N-representability conditions along a potential curve: starting from one C=C bond and one C–H σ bond of acrylonitrile with its C1–C2 bond stretched to 1.50 Å

We compare three geometries.
A. Acrylonitrile (C₃H₃N, SMILES C=CC#N, with its heavy atoms numbered from the left), with its C1–C2 bond stretched from 1.33 to 1.50 Å. Bond lengths in Å: C2–H7 1.08.
B. Acrylonitrile, with its C1–C2 bond stretched from 1.33 to 2.00 Å. Bond lengths in Å: C2–H7 1.08.
C. Acrylonitrile, with its C1–C2 bond stretched from 1.33 to 2.80 Å. Bond lengths in Å: C2–H7 1.08.

We keep 6 electrons in 6 atom-centred combinations of RHF/cc-pVDZ orbitals, and freeze the other 22. They are 1 = sp(C2→H7), 2 = s(H7), 3 = sp(C1→C2), 4 = sp(C2→C1), 5 = p(C1), 6 = p(C2).

H = Σ h_pq E_pq + ½ Σ (pq|rs)(E_pq E_rs − δ_qr E_ps), where E_pq = a_p†a_q + b_p†b_q, and a and b annihilate up and down electrons. Our bounds are for this finite model, defined by these rounded integrals, with h_pq = h_qp, (pq|rs) = (qp|rs) = (rs|pq) and all others zero. Repulsion integrals under 6 were replaced by their mean field. All energies are in millihartree. H leaves out the nuclear repulsion and the frozen electrons' energy, which change with the geometry, so only the gaps can be compared between geometries. Each integral is given at A/B/C.
h11 = −2861/−2731/−2564, h22 = −2109/−2028/−1933, h33 = −2505/−2156/−1738, h44 = −2927/−2646/−2334, h55 = −2119/−1831/−1546, h66 = −2607/−2383/−2217, h12 = −404/−421/−423, h13 = −31/−27/4, h14 = −101/−115/−94, h23 = −67/−37/−20, h24 = −74/−16/−1, h34 = −483/−178/−31, h56 = −67/4/33
(11|11) = 823/827/828, (11|22) = 507/508/508, (11|33) = 367/290/211, (11|44) = 639/598/548, (11|55) = 293/239/186, (11|66) = 596/566/572, (22|22) = 802/803/802, (22|33) = 251/211/166, (22|44) = 367/353/334, (22|55) = 216/185/151, (22|66) = 371/359/361, (33|33) = 802/696/593, (33|44) = 508/387/268, (33|55) = 589/537/486, (33|66) = 372/291/214, (44|44) = 818/719/617, (44|55) = 376/299/226, (44|66) = 596/533/498, (55|55) = 575/549/512, (55|66) = 307/246/192, (66|66) = 580/533/537
(12|12) = 16/15/14, (13|13) = 6/0/0, (14|14) = 58/54/47, (16|16) = 64/64/69, (24|24) = 9/10/11, (34|34) = 14/10/7, (35|35) = 66/51/34, (46|46) = 68/49/44, (56|56) = 6/0/0
(11|12) = 0/7/8, (11|13) = 29/14/0, (11|14) = 17/0/0, (11|24) = 6/0/0, (11|34) = −13/−21/−20, (11|56) = −23/−19/−20, (22|12) = 26/23/22, (22|13) = 18/10/0, (22|14) = 13/0/−8, (22|23) = 0/0/−6, (22|24) = −31/−40/−44, (22|34) = 0/−7/−6, (22|56) = −8/−6/−6, (33|12) = −9/0/0, (33|13) = −28/−11/0, (33|14) = 11/18/10, (33|24) = 21/17/11, (33|34) = 16/0/−15, (33|56) = −12/−15/−15, (44|12) = −25/−17/−13, (44|14) = 12/22/19, (44|24) = 33/30/29, (44|34) = 14/0/−12, (44|56) = −12/−12/−13, (55|13) = −19/−8/0, (55|14) = 9/12/6, (55|24) = 14/11/8, (55|34) = 0/−9/−14, (55|56) = −16/−19/−16, (66|12) = −11/−7/−6, (66|13) = 13/7/0, (66|24) = 16/13/12, (66|34) = 0/−9/−12, (66|56) = −15/−12/−14
(13|14) = 0/−6/0, (14|24) = −7/0/0, (15|16) = −8/−6/0, (16|35) = 7/0/0, (16|46) = 32/25/24, (34|56) = 6/0/0, (35|46) = 20/11/0

We want one set of conditions that bounds the energy E of the lowest singlet well at all three geometries. Which are needed where? The variational 2-RDM (two-electron reduced density matrix) lower bound, or bootstrap, is a semidefinite program. Its unknowns are the one- and two-body moments (expectation values), and it minimizes ⟨H⟩ under conditions that the true state meets. The moments that it finds, the minimizer, need not be those of any state. They can be taken real, and averaged over spin rotations and the changes of orbitals' signs that leave H unchanged. We start with the sum rules ⟨N⟩ = 6, ⟨E_pq N⟩ = 6⟨E_pq⟩ and ⟨S²⟩ = 0, and with ⟨O†O⟩ ≥ 0 for every O that removes two electrons (the P condition), adds two (Q) or moves one (G). At each step we try further conditions, going on to larger ones, up to a limit, if none gains much. We shortlist them by their results, and from that list keep the cheapest that lowers the largest gap at least half as much as the best.

For orbital 1, say, α1 = a1†a1, β1 = b1†b1, α1′ = 1 − α1, n1 = E11, q1 = n1 − 1, S1 is its spin, and s1 projects on single occupation. Numbers are computed in floating point unless they are called proved. Proved bounds are rounded outwards. Unproved energies and gains can be off by 1 in their last digit, as we round them so that they add up. Working uses the printed numbers, an expectation value given without working uses the unrounded moments, and a 0 may be a small number rounded.

The upper bounds come from trial states. Their main configurations are given as the number of electrons in each orbital, with their weights rounded down.
At A, the lowest singlet eigenvector is at −10621.378, with 111111 22.8%, 201111 11.3%, 110211 9.1%, 112011 7.4%, 111102 6.1%, 021111 5.5%.
At B, the lowest singlet eigenvector is at −9394.550, with 111111 30.2%, 201111 15.5%, 110211 9.1%, 021111 7.0%, 112011 5.7%, 111102 4.5%.
At C, the lowest singlet eigenvector is at −8366.840, with 111111 43.0%, 201111 22.1%, 021111 10.0%, 110211 6.1%, 200211 2.7%, 112011 2.6%.

Step 1. P, Q and G leave gaps of 5.497, 9.716 and 10.823.

We look at A. We show a few of the moments, rounded, in units of 10⁻⁴. We mostly pick ones that differ a lot from the trial state's, or that a test below depends on.
moment | meaning | trial state | minimizer
s5 | p(C1) singly occupied | 6872 | 6975
S1·S5 | spin correlation of sp(C2→H7) and p(C1) | −220 | −311
S1·S6 | spin correlation of sp(C2→H7) and p(C2) | 205 | 299
S2·S5 | spin correlation of s(H7) and p(C1) | 204 | 294
S2·S6 | spin correlation of s(H7) and p(C2) | −220 | −316
E41 | an electron from sp(C2→H7) to sp(C2→C1) | −134 | −138
E51E61 | electrons from sp(C2→H7) to p(C1) and from sp(C2→H7) to p(C2) | 47 | 284
Against the trial state, the minimizer changes the terms of H that move no electrons by −9.84. Among the others, it saves most on moving an electron from sp(C2→H7) to sp(C2→C1) (−0.93), then two electrons from sp(C2→H7) to p(C1) and p(C2) (−0.38), then two electrons from sp(C2→H7) and sp(C2→C1) to p(C2) (−0.38).

To find the numbered tests, we scan thousands of simple inequalities at the minimizer, and pick a few that it breaks, favouring short ones with a large estimated gain. For contrast, we sometimes add one that it meets.

Erdahl's T1 condition is ⟨O†O + OO†⟩ ≥ 0 for any sum O of products of three annihilators. The three-body terms cancel.
(1) This tests the amplitude for moving two electrons from sp(C2→H7) to p(C1) and p(C2) with the T1 operators u = a5b5a6, v = a3a4b5 and w = a1b1a5, writing (u,v) for ⟨u†v + vu†⟩.
(u,u) = ⟨α5β5α6 + α5′β5′α6′⟩ = ⟨1 − α5 − β5 − α6 + α5β5 + α5α6 + β5α6⟩ = 10000 − 4662 − 4662 − 5338 + 1174 + 18 + 3470 = 0
(v,v) = ⟨α3α4β5 + α3′α4′β5′⟩ = ⟨1 − α3 − α4 − β5 + α3α4 + α3β5 + α4β5⟩ = 10000 − 4892 − 5108 − 4662 + 10 + 2002 + 2672 = 22
(w,w) = ⟨α1β1α5 + α1′β1′α5′⟩ = ⟨1 − α1 − β1 − α5 + α1β1 + α1α5 + β1α5⟩ = 10000 − 5721 − 5721 − 4662 + 2812 + 2597 + 2805 = 2110
(u,v) = ⟨−a5†a6†a4a3⟩ = 12
(u,w) = ⟨−a6†b5†b1a1⟩ = −142
(v,w) = 0
For O = 20u − 7v + w, (O,O) = 400(0) + 49(22) + 2110 − 280(12) + 40(−142) − 14(0) = −5852, which is impossible. The trial state gives 2225. Mixing in 5852/8077 ≈ 72% of the trial state would repair it, so alone it can close at most that much of the gap.

We look at B.
moment | meaning | trial state | minimizer
s5 | p(C1) singly occupied | 7945 | 8048
S1·S5 | spin correlation of sp(C2→H7) and p(C1) | −278 | −439
S2·S6 | spin correlation of s(H7) and p(C2) | −270 | −428
S3·S4 | spin correlation of sp(C1→C2) and sp(C2→C1) | −4651 | −4789
E41 | an electron from sp(C2→H7) to sp(C2→C1) | 401 | 390
Against the trial state, the minimizer changes the terms of H that move no electrons by −13.86. Among the others, it saves most on moving an electron from sp(C2→H7) to sp(C2→C1) (−1.29), then a pair from sp(C2→H7) to sp(C2→C1) (−0.54).

(2) This tests the amplitude for moving two electrons from sp(C1→C2) and sp(C2→C1) to p(C1) and p(C2) with the T1 operators u = a5b5a6, v = a3a4b5 and w = b3a4a5.
(u,u) = ⟨α5β5α6 + α5′β5′α6′⟩ = ⟨1 − α5 − β5 − α6 + α5β5 + α5α6 + β5α6⟩ = 0
(v,v) = ⟨α3α4β5 + α3′α4′β5′⟩ = ⟨1 − α3 − α4 − β5 + α3α4 + α3β5 + α4β5⟩ = 73
(w,w) = ⟨β3α4α5 + β3′α4′α5′⟩ = ⟨1 − β3 − α4 − α5 + β3α4 + β3α5 + α4α5⟩ = 2769
(u,v) = ⟨−a5†a6†a4a3⟩ = 36
(u,w) = ⟨a6†b5†b3a4⟩ = 147
(v,w) = ⟨−a3†b5†b3a5⟩ = 433
For O = 20u − 13v + w, (O,O) = 400(0) + 169(73) + 2769 − 520(36) + 40(147) − 26(433) = −8992, which is impossible. The trial state gives 3166. So alone it can close at most 8992/12158 ≈ 74% of the gap.

We look at C.
moment | meaning | trial state | minimizer
q5 | excess electrons in p(C1) | −224 | −454
q5q6 | excess electrons in p(C1) times excess electrons in p(C2) | −790 | −1193
S3·S6 | spin correlation of sp(C1→C2) and p(C2) | −2432 | −2030
S4·S5 | spin correlation of sp(C2→C1) and p(C1) | −2408 | −2004
E65 | an electron from p(C1) to p(C2) | 4673 | 5171
Against the trial state, the minimizer changes the terms of H that move no electrons by −3.86. Among the others, it saves most on moving an electron from p(C1) to p(C2) (−4.23), then an electron from sp(C2→H7) to sp(C2→C1) (−1.34).

(3) X = −q5 − q6, or 2 less the electrons in p(C1) and p(C2), takes integer values, so X² ≥ X.
⟨X⟩ = ⟨−q5 − q6⟩ = −(−454) − 238 = 216
⟨X²⟩ = ⟨2 − s5 − s6 + 2 q5q6⟩ = 20000 − 8810 − 8798 + 2(−1193) = 6
⟨½X(X − 1)⟩ = ½(6) − ½(216) = −105, which is impossible. The trial state gives 38. So alone it can close at most 105/143 ≈ 73% of the gap.

(4) This tests the amplitude for moving a pair from sp(C1→C2) to p(C1) with the T1 operators u = a5b5a6, v = a3b3a6 and w = a4b4a6.
(u,u) = ⟨α5β5α6 + α5′β5′α6′⟩ = ⟨1 − α5 − β5 − α6 + α5β5 + α5α6 + β5α6⟩ = −1, which is already impossible
(v,v) = ⟨α3β3α6 + α3′β3′α6′⟩ = ⟨1 − α3 − β3 − α6 + α3β3 + α3α6 + β3α6⟩ = 1471
(w,w) = ⟨α4β4α6 + α4′β4′α6′⟩ = ⟨1 − α4 − β4 − α6 + α4β4 + α4α6 + β4α6⟩ = 760
(u,v) = ⟨a5†b5†b3a3⟩ = −229
(u,w) = ⟨a5†b5†b4a4⟩ = 89
(v,w) = ⟨a4†b4†b3a3⟩ = 665
For O = 4u + v − w, (O,O) = 16(−1) + 1471 + 760 + 8(−229) − 8(89) − 2(665) = −1659, which is impossible. The trial state gives 252.

T2 is like T1, but for products of a creator followed by two annihilators. T2′ extends T2 by letting each of its two squares add its own single annihilators, on any of the same orbitals, to O. Three sets in braces give the orbitals for each of O's three factors. Doublet or quartet limits O to that spin.
A condition's cost is its number of Lagrange multipliers: one for an equation or inequality, and r(r + 1)/2 for each spin block with r rows, which makes 2034 for P, Q and G. Its gain is the rise in the bound when we add it and solve again.
To search for good orbitals for a type of condition, we estimate the gains of many choices at one geometry, solve with up to three of the most promising, and list the best at that geometry. Other candidates may just take the orbitals of a numbered test. In all we solve with 22 conditions, and list 13.
condition | cost | gain at A | gain at B | gain at C | largest gap
(1) alone | 1 | 0.227 | 0.277 | 0.083 | 10.740
(2) alone | 1 | 0.044 | 0.225 | 0.017 | 10.806
(3) alone | 1 | 0.000 | 0.012 | 0.302 | 10.521
(1) with any coefficients | 6 | 0.268 | 0.303 | 0.141 | 10.682
(2) with any coefficients | 6 | 0.129 | 0.238 | 0.252 | 10.571
(3) for every choice of orbitals | 15 | 0.000 | 0.012 | 0.302 | 10.521
T1 on {6}{3,4,5}{3,4,5} | 51 | 0.069 | 0.165 | 0.649 | 10.174
doublet T2 on {1,2,3,4}†{5,6}{5,6} | 136 | 0.392 | 1.135 | 0.960 | 9.863
T2′ on {3,4}†{5,6}{5,6} | 139 | 0.155 | 0.856 | 0.784 | 10.039
T1 on {3,4,5}{3,5,6}{3,5,6} | 163 | 0.505 | 1.700 | 1.945 | 8.878
doublet T1 on {4,5}{3,4,6}{3,5,6} | 171 | 0.403 | 1.667 | 1.979 | 8.844
T1 on {4,5}{3,4,6}{3,5,6} | 181 | 0.513 | 1.689 | 1.981 | 8.842
doublet T2 on {2,3,5,6}†{1}{1,2,3} | 210 | 0.571 | 0.351 | 0.243 | 10.580
We keep T1 on {3,4,5}{3,5,6}{3,5,6}, and the gaps become 4.992, 8.016 and 8.878.

Step 2. The largest gap is at C.
moment | meaning | trial state | minimizer
S1·S2 | spin correlation of sp(C2→H7) and s(H7) | −4206 | −4306
S1·S6 | spin correlation of sp(C2→H7) and p(C2) | 325 | 495
S2·S6 | spin correlation of s(H7) and p(C2) | −334 | −522
E41 | an electron from sp(C2→H7) to sp(C2→C1) | 781 | 795
E65 | an electron from p(C1) to p(C2) | 4673 | 5047

(5) This tests the amplitude for moving an electron from sp(C2→H7) to sp(C2→C1) with the T1 operators u = a1a2b6, v = a1b2a6 and w = a2b4a6.
(u,u) = ⟨α1α2β6 + α1′α2′β6′⟩ = ⟨1 − α1 − α2 − β6 + α1α2 + α1β6 + α2β6⟩ = 25
(v,v) = ⟨α1β2α6 + α1′β2′α6′⟩ = ⟨1 − α1 − β2 − α6 + α1β2 + α1α6 + β2α6⟩ = 3226
(w,w) = ⟨α2β4α6 + α2′β4′α6′⟩ = ⟨1 − α2 − β4 − α6 + α2β4 + α2α6 + β4α6⟩ = 1754
(u,v) = ⟨−a2†b6†b2a6⟩ = −348
(u,w) = ⟨a6†b4†b6a1⟩ = −132
(v,w) = ⟨a2†b4†b2a1⟩ = −157
For O = 10u + v + w, (O,O) = 100(25) + 3226 + 1754 + 20(−348) + 20(−132) + 2(−157) = −2434, which is impossible. The trial state gives 2528. So alone it can close at most 2434/4962 ≈ 49% of the gap.

(6) The spin of s(H7) can couple to sp(C2→H7) only while that holds one electron, and S1·S2 is −¾ in a singlet and ¼ in a triplet. So S1·S2 ≥ −¾ s1.
⟨¾ s1 + S1·S2⟩ = ¾(5767) + (−4306) = 19.25, so it holds. The trial state gives 49.

Braces limit O to some orbitals.
We solve with 27 conditions, and list 12.
condition | cost | gain at A | gain at B | gain at C | largest gap
(5) alone | 1 | 0.000 | 0.049 | 0.303 | 8.575
(6) for every choice of orbitals | 30 | 0.000 | 0.000 | 0.000 | 8.878
T1 on {1,2,4} | 37 | 0.164 | 0.281 | 0.221 | 8.657
doublet T2 on {5,6}†{1,2}{2,4} | 105 | 0.653 | 0.435 | 0.570 | 8.308
doublet T2 on {1,2}†{1,6}{2,6} | 105 | 0.292 | 0.108 | 0.199 | 8.679
T2′ on {1,2}†{6}{1,2} | 115 | 0.412 | 0.152 | 0.266 | 8.612
T1 on {1,2}{1,4,6}{1,4,6} | 130 | 0.638 | 0.870 | 1.692 | 7.186
T1 on {2,4}{1,2,3}{1,3,4} | 181 | 1.096 | 1.247 | 1.024 | 7.854
T1 on {1,2,4,6} | 220 | 0.830 | 1.189 | 1.977 | 6.901
quartet T2 on {1,2,6}†{1,4,5,6}{2,4,5,6} | 465 | 1.190 | 1.044 | 1.198 | 7.680
T1 on {1,2}{1,4}{2,3,4,5,6} | 490 | 1.808 | 2.434 | 2.863 | 6.015
doublet T2 on {3,4,5,6}†{5,6}{4,5,6} | 528 | 0.000 | 0.007 | 0.041 | 8.837
We keep T1 on {1,2}{1,4,6}{1,4,6}, and the gaps become 4.354, 7.146 and 7.186.

Step 3. The largest gap is at C.
moment | meaning | trial state | minimizer
q3q5 | excess electrons in sp(C1→C2) times excess electrons in p(C1) | −349 | −565
S3·S5 | spin correlation of sp(C1→C2) and p(C1) | 1626 | 1451
S3·S6 | spin correlation of sp(C1→C2) and p(C2) | −2432 | −2092
S4·S5 | spin correlation of sp(C2→C1) and p(C1) | −2408 | −2042
E65 | an electron from p(C1) to p(C2) | 4673 | 5063

(7) This tests the amplitude for moving two electrons from sp(C2→H7) and s(H7) to p(C1) and p(C2) with the T1 operators u = a3a5a6 and v = a1a2a3.
(u,u) = ⟨α3α5α6 + α3′α5′α6′⟩ = ⟨1 − α3 − α5 − α6 + α3α5 + α3α6 + α5α6⟩ = 10000 − 4724 − 4779 − 5191 + 2594 + 1879 + 222 = 1
(v,v) = ⟨α1α2α3 + α1′α2′α3′⟩ = ⟨1 − α1 − α2 − α3 + α1α2 + α1α3 + α2α3⟩ = 10000 − 5806 − 4214 − 4724 + 50 + 2719 + 2005 = 30
(u,v) = ⟨a5†a6†a2a1⟩ = 25
For O = 2u − v, (O,O) = 4(1) + 30 − 4(25) = −66, which is impossible. The trial state gives 46. So alone it can close at most 66/112 ≈ 59% of the gap.

We can ask that a few orbitals have a positive reduced density matrix, with only the electron numbers and spins that the other orbitals can complete. Its higher moments are new unknowns, shared with any other condition on those orbitals.
We solve with 29 conditions, and list 11.
condition | cost | gain at A | gain at B | gain at C | largest gap
(7) alone | 1 | 0.000 | 0.000 | 0.096 | 7.146
T1 on {1,2,4} | 37 | 0.077 | 0.183 | 0.201 | 6.985
density matrix of {3,4,5} | 105 | 0.048 | 0.521 | 1.048 | 6.625
T2′ on {5,6}†{2}{1,2,3,4} | 372 | 0.226 | 0.700 | 0.524 | 6.662
doublet T1 on {1,4}{2,3,4}{1,2,3,5} | 435 | 0.802 | 1.216 | 1.090 | 6.096
T1 on {4,5}{1,5,6}{2,3,5} | 513 | 0.535 | 0.910 | 0.495 | 6.691
doublet T1 on {1,4}{1,2,4}{2,3,4,5,6} | 528 | 1.104 | 1.542 | 1.394 | 5.792
T2′ on {3,4,5} | 606 | 0.002 | 0.021 | 0.127 | 7.125
density matrix of {1,2,4,6} | 860 | 1.806 | 2.620 | 2.432 | 4.754
T1 on {1,2,3,4,6} | 875 | 1.344 | 1.958 | 1.539 | 5.647
T2 on {3,4,5}†{3,4,6}{3,4,5,6} | 1206 | 0.117 | 0.277 | 0.571 | 6.869
We keep doublet T1 on {1,4}{1,2,4}{2,3,4,5,6}, and the gaps become 3.250, 5.604 and 5.792.

Step 4. The largest gap is at C.
moment | meaning | trial state | minimizer
q6 | excess electrons in p(C2) | 193 | 373
S3·S6 | spin correlation of sp(C1→C2) and p(C2) | −2432 | −2129
S4·S5 | spin correlation of sp(C2→C1) and p(C1) | −2408 | −2090
E41 | an electron from sp(C2→H7) to sp(C2→C1) | 781 | 872
E65 | an electron from p(C1) to p(C2) | 4673 | 5075

We solve with 13 conditions, and list 5.
condition | cost | gain at A | gain at B | gain at C | largest gap
T1 on {3,4,5,6} | 220 | 0.058 | 0.283 | 0.243 | 5.549
doublet T1 on {1,3,4,5,6} | 820 | 0.577 | 1.141 | 0.634 | 5.158
density matrix of {1,2,3,4} | 860 | 1.116 | 1.477 | 0.947 | 4.845
density matrix of {3,4,5,6} | 860 | 0.337 | 1.480 | 2.558 | 4.124
doublet T2 on {3,4,5}†{3,4,6}{4,5,6} | 903 | 0.056 | 0.344 | 0.457 | 5.335
We keep the density matrix of {3,4,5,6}, and the gaps become 2.913, 4.124 and 3.234.

Step 5. The largest gap is at B.
moment | meaning | trial state | minimizer
S1·S6 | spin correlation of sp(C2→H7) and p(C2) | 258 | 296
S2·S6 | spin correlation of s(H7) and p(C2) | −270 | −314
E41 | an electron from sp(C2→H7) to sp(C2→C1) | 401 | 453
E65 | an electron from p(C1) to p(C2) | 7435 | 7479
E65q2 | an electron from p(C1) to p(C2), times excess electrons in s(H7) | −1216 | −1302

(8) This tests the amplitude for moving an electron from s(H7) to sp(C1→C2) with the T1 operators u = a1a2a5, v = a1a2a6 and w = a1a3a6.
(u,u) = ⟨α1α2α5 + α1′α2′α5′⟩ = ⟨1 − α1 − α2 − α5 + α1α2 + α1α5 + α2α5⟩ = 10
(v,v) = ⟨α1α2α6 + α1′α2′α6′⟩ = ⟨1 − α1 − α2 − α6 + α1α2 + α1α6 + α2α6⟩ = 16
(w,w) = ⟨α1α3α6 + α1′α3′α6′⟩ = ⟨1 − α1 − α3 − α6 + α1α3 + α1α6 + α3α6⟩ = 2524
(u,v) = ⟨−a6†a5 + a6†a5α1 + a6†a5α2⟩ = 2
(u,w) = ⟨a3†a6†a5a2⟩ = −169
(v,w) = ⟨−a3†a2 + a3†a2α1 + a3†a2α6⟩ = −191
For O = 9u + 8v + w, (O,O) = 81(10) + 64(16) + 2524 + 144(2) + 18(−169) + 16(−191) = −1452, which is impossible. The trial state gives 1002. So alone it can close at most 1452/2454 ≈ 59% of the gap.

We solve with 17 conditions, and list 9.
condition | cost | gain at A | gain at B | gain at C | largest gap
(8) alone | 1 | 0.000 | 0.073 | 0.000 | 4.051
doublet T1 on {3,4}{5,6}{1,2,3,4} | 300 | 0.218 | 0.440 | 0.243 | 3.684
density matrix of {1,2,4,6} | 860 | 0.994 | 1.336 | 1.502 | 2.788
T1 on {1,2,3,4,6} | 875 | 0.552 | 0.699 | 0.427 | 3.425
T1 on {1,2,4,5,6} | 875 | 0.457 | 0.459 | 0.288 | 3.665
T2′ on {1,2,6}†{1,2}{1,2,5,6} | 1110 | 0.142 | 0.012 | 0.014 | 4.112
T1 on {1,2,5}{1,3,5}{2,3,4,5,6} | 1312 | 0.919 | 0.973 | 0.384 | 3.151
all of T1 | 2695 | 1.780 | 2.092 | 1.325 | 2.032
quartet T2 on {2,3,4,5,6}†{1,3,4,5,6}{2,3,4,5,6} | 2850 | 1.162 | 1.275 | 0.611 | 2.849
We keep the density matrix of {1,2,4,6}, and the gaps become 1.919, 2.788 and 1.732.

Step 6. The largest gap is at B.
moment | meaning | trial state | minimizer
q1q3 | excess electrons in sp(C2→H7) times excess electrons in sp(C1→C2) | 139 | 203
q1q4 | excess electrons in sp(C2→H7) times excess electrons in sp(C2→C1) | −181 | −246
q2q4 | excess electrons in s(H7) times excess electrons in sp(C2→C1) | 142 | 200
E31 | an electron from sp(C2→H7) to sp(C1→C2) | 390 | 414
E41 | an electron from sp(C2→H7) to sp(C2→C1) | 401 | 425

We solve with 13 conditions, and list 6.
condition | cost | gain at A | gain at B | gain at C | largest gap
doublet T1 on {5,6}{1,3,5,6}{2,3,4,5,6} | 820 | 0.191 | 0.385 | 0.196 | 2.403
doublet T2 on {1,2,3,4,5}†{5,6}{3,5,6} | 820 | 0.025 | 0.116 | 0.025 | 2.672
density matrix of {1,2,3,4} | 860 | 0.641 | 0.788 | 0.662 | 2.000
T1 on {1,3,4,5,6} | 875 | 0.175 | 0.325 | 0.115 | 2.463
all of T1 | 2695 | 0.897 | 1.046 | 0.515 | 1.742
T2′ on {1,2,3,4,5,6}†{3,4,6}{3,4,5,6} | 5919 | 0.450 | 0.596 | 0.218 | 2.192
We keep the density matrix of {1,2,3,4}, and the gaps become 1.278, 2.000 and 1.070.

The non-parallelity error, the largest gap less the smallest, has gone from 5.326 to 0.930. For comparison, P, Q and G would leave 1.167, 2.851 and 3.930 with all of T1 at a cost of 2695, or 0.187, 0.811 and 1.615 with all of T2′ at a cost of 30201.

For the conditions that we kept, the Lagrange multipliers write H as a constant plus terms with nonnegative expectation values (a sum-of-squares certificate, too long to print). Rounding them and the trial states, checking in exact arithmetic and rounding the result outwards proves −10622.657 ≤ E(A) ≤ −10621.378, −9396.551 ≤ E(B) ≤ −9394.550 and −8367.910 ≤ E(C) ≤ −8366.839.
Evaluating the certificate in the trial state shows where the remaining gap at B is, rounded so as to add up: 0.024 in P, 0.145 in Q, 0.906 in G, 0.014 in doublet T1 on {1,4}{1,2,4}{2,3,4,5,6}, 0.588 in the density matrix of {3,4,5,6}, 0.144 in the density matrix of {1,2,4,6} and 0.179 in the density matrix of {1,2,3,4}. The other conditions have under 0.001 each.